Two qubits with XX coupling, and one mode with bond coupling

With Pauli matrices X, Y, Z and an untruncated oscillator a, in units of a's quantum,
H = Z₁ + Z₂ + 0.25X₁X₂ + a†a + X₁X₂(a + a†).
Bound the ground energy E from below, by sums of squares and by constraints on the ground state's moments.

Bounds are rounded outwards (lower ones down, upper ones up). Gaps and percentages come from the printed numbers, unless stated otherwise.

H is real and commutes with Z₁Z₂ and the relabelling (2 → 1, 1 → 2). A Ritz state with up to 10 quanta gives E ≤ −2.28339100, which is S ≈ 0.268 below the uncoupled level at −2.0156. Dropping the square A†A with A = X₁X₂ + a leaves −1 + Z₁ + Z₂ + 0.25X₁X₂, so E ≥ −3.0156, a gap of 2.7 S.

Any other squares A†A may be dropped too, if what remains acts on the qubits alone. Letting A combine a, a† and qubit operators of the same symmetry gives −2.3169, closing 95% of that gap. Further terms in A, the best pair first, with the runners-up in brackets:
X₁X₂a and X₁X₂a†: −2.3064, 97% closed (in their place, the pair with Y₁Y₂a would reach about −2.3064 and that with (Z₁a + Z₂a) −2.3169).

Pruned and rounded, such a certificate is H = R + Σ Qᵢⱼvᵢ†vⱼ, with Q positive semidefinite and given by its lower triangle:
v = (Z₁ + Z₂, X₁X₂, i(X₁Y₂ + Y₁X₂), a, a†),
Q = [0.011; −0.051, 1.262; 0.031, −0.5, 0.215; 0.037, 0.651, −0.17, 0.837; −0.037, 0.349, −0.17, 0, 0.163].
Expanding reproduces H's terms with oscillators, here up to adjoints and relabelling:
X₁X₂a: 0.651 + 0.349 = 1
a†a: 0.837 + 0.163 = 1
Z₁a: 0.037 − 0.037 = 0
iX₁Y₂a: 0.17 − 0.17 = 0
What remains is R = −1.877 + 0.126X₁X₂ + 0.124Y₁Y₂ − 0.452Z₁Z₂, whose lowest eigenvalue gives E ≥ −2.331. This short version closes 93% of the first gap.

Allowing every A that is linear in the oscillator is the same as minimizing ⟨H⟩ over moments of degree 2 with all ⟨A†A⟩ ≥ 0, and gives −2.2870. An eigenstate also has ⟨[H, O]⟩ = 0, which that optimum violates. Of the most violated cases, these four gain most, with shares from unrounded bounds:
[H, Y₁Y₂a] = Z₁Z₂ − 2i(X₁Y₂a + Y₁X₂a) − Y₁Y₂a has the mean −0.020. Imposed alone, it closes 3.8% of what is left.
[H, X₁X₂a] = −1 − X₁X₂a + 2i(X₁Y₂a + Y₁X₂a) has the mean 0.020. Imposed alone, it closes 3.8% of what is left.
[H, Y₁Y₂a²] = 2Z₁Z₂a − 2i(X₁Y₂a² + Y₁X₂a²) − 2Y₁Y₂a² has the mean 0.039. Imposed alone, it closes 2.8% of what is left.
[H, X₁X₂a²] = −2a − 2X₁X₂a² + 2i(X₁Y₂a² + Y₁X₂a²) has the mean −0.039. Imposed alone, it closes 2.8% of what is left.
A ground state has ⟨O†[H, O]⟩ ≥ 0 as well, since O cannot lower its energy. One case limits the fourth moment:
O = a²: ⟨2X₁X₂a†²a + 2a†²a²⟩ ≤ 0.

In the table O runs over the products whose commutator fits the degree, and ⟨Oᵢ†[H, Oⱼ]⟩ is a positive matrix.
constraints | moments | lower bound | gap/S | time
degree 2: squares | 21 | −2.2870 | 0.013 | 10 ms
and [H, O] | 21 | −2.2846 | 0.0045 | 10 ms
and O†[H, O] | 21 | −2.2846 | 0.0045 | 40 ms
degree 4: squares alone | 50 | −2.2870 | 0.013 | 40 ms
and O†[H, O] for O = a² | 50 | −2.28354 | 5.6e-4 | 30 ms
and [H, O] | 50 | −2.283459 | 2.5e-4 | 30 ms
and O†[H, O] | 50 | −2.28339164* | 2.4e-6 | 0.1 s
*Proved, but the solver was too inaccurate to tell whether these constraints give more.
Squares of degree 4 alone gain nothing, as their quartic terms cannot cancel. The solver's residuals are bounded with the ground state's ‖aᵏψ‖ ≤ 1, which follows from taking those powers for O. Maximizing ⟨H⟩ under the last row's constraints gives E ≤ −2.2833902 with no trial state.

With ⟨H⟩ held below the Ritz bound, the sixth row encloses these moments of the equal mixture of ground states:
moment | first row's optimum (uncertified) | proved
⟨Z₁⟩ | −0.849 | [−0.8536, −0.8534]
⟨X₁X₂⟩ | −0.298 | [−0.3063, −0.3058]
⟨X₁X₂a⟩ | −0.363 | [−0.3509, −0.3505]
⟨a²⟩ | 0.363 | [0.3505, 0.3509]
⟨a†a⟩ | 0.213 | [0.2013, 0.2017]